Two unequal rooms joined by two doors

The hard box 0 < x < 13, 0 < y < 9 has a thin hard wall at x = 8, open for 1 < y < 3 and 6 < y < 7. Bound the lowest levels of the continuum −∇².

Bounds, including those on the lowest level's shift, are rounded outwards (lower ones down, upper ones up). Gaps, percentages and the shift come from the printed numbers.

Without the wall, the first levels are 250π²/13689 = 0.1802 and 493π²/13689 = 0.3554. With the doors shut, the first is 145π²/5184 = 0.2760595. At energy E, the mode sin qy with q = mπ/9 has κ = √(q² − E), and with unit value at the wall and zero at both ends, its slope drops there by D = κ(coth 8κ + coth 5κ).

Weinstein's method lowers the levels by relaxing ψ = 0 on the wall to the single condition ∫gψ dy = 0. Take g = 1 on (0, 0.75), 7 on (0.75, 1), 12 on (3, 3.25), 5 on (3.25, 5.75), 9 on (5.75, 6), 8 on (7, 7.25) and 2 on (7.25, 9), so that G = ∫g sin qy dy = [1 + 6 cos(3q/4) − 7 cos(q) + 12 cos(3q) − 7 cos(13q/4) + 4 cos(23q/4) − 9 cos(6q) + 8 cos(7q) − 6 cos(29q/4) − 2 cos(9q)]/q. At E = 0.271:

m | κ | D | G | G²/D ≤
1 | 0.3862034i | −7.571 | 19.639 | −50.94
2 | 0.4652 | 0.9399 | −2.006 | 4.29
3 | 0.9086 | 1.817 | −3.996 | 8.79
4 | 1.2956 | 2.591 | −2.232 | 1.93
5 | 1.666 | 3.332 | 5.041 | 7.63
6 | 2.0287 | 4.057 | 1.957 | 0.95
7 | 2.3874 | 4.775 | 5.870 | 7.22
8 | 2.7436 | 5.487 | 3.217 | 1.89
9 | 3.098 | 6.196 | −3.572 | 2.06
10 | 3.4516 | 6.903 | −0.551 | 0.05

The later terms add at most 12.10, for a total of at most −4.03. A negative total means that the constraint removes the one level below E, so λ₁ ≥ 0.271. From above, let ψ solve −∇²ψ = Eψ in each room. Across the doors it is piecewise linear, with 0 at the ends and 5 at 1.5, 6 at 2, 6 at 2.5 and 4 at 6.5. Its transform is F = [−10 sin(q) + 8 sin(3q/2) + 2 sin(2q) + 12 sin(5q/2) − 12 sin(3q) − 8 sin(6q) + 16 sin(13q/2) − 8 sin(7q)]/q². At E = 0.273:

m | κ | D | F | F²D ≤
1 | 0.388784i | −12.56 | 6.991 | −613.8
2 | 0.4630 | 0.9357 | 6.043 | 34.2
3 | 0.90754 | 1.8153 | 7.4261 | 100.2
4 | 1.295 | 2.590 | 2.735 | 19.4
5 | 1.6653 | 3.331 | −4.1977 | 58.7
6 | 2.028 | 4.056 | −3.159 | 40.5
7 | 2.387 | 4.774 | −4.472 | 95.5
8 | 2.743 | 5.486 | −2.925 | 47.0
9 | 3.098 | 6.196 | 2.026 | 25.5
10 | 3.4513 | 6.903 | 0.313 | 0.7

The later terms add at most 120.9, for a total of at most −71.2. This has the sign of ∫|∇ψ|² − Eψ², so λ₁ ≤ 0.273. With several functions of each kind the sums become matrices, whose negative eigenvalues count the levels. The first row below starts afresh, with a constant g on each piece of wall and a single hat function in each door, and later rows subdivide these, most finely near the wall's tips.

functions g, ψ | λ₁ | λ₂ | λ₃ | λ₄ | λ₁'s gap/shift | time
3, 2 | 0.2699 to 0.2732 | 0.488 to 0.504 | 0.597 to 0.635 | 0.712 to 0.727 | 79% | 0.1 s
13, 8 | 0.27153 to 0.27221 | 0.4965 to 0.4996 | 0.6301 to 0.6321 | 0.7196 to 0.7223 | 16% | 0.2 s
25, 16 | 0.27176 to 0.27195 | 0.4976 to 0.4984 | 0.6308 to 0.6314 | 0.7205 to 0.7213 | 4.5% | 0.3 s
51, 36 | 0.271844 to 0.271860 | 0.4979 to 0.4981 | 0.6311 to 0.6312 | 0.7208 to 0.7210 | 0.38% | 0.7 s

The shift of λ₁ from the shut room is 0.004199 to 0.004216, and the table divides by the first. That is 4.4% of what removing the wall would give, with 33% of it open.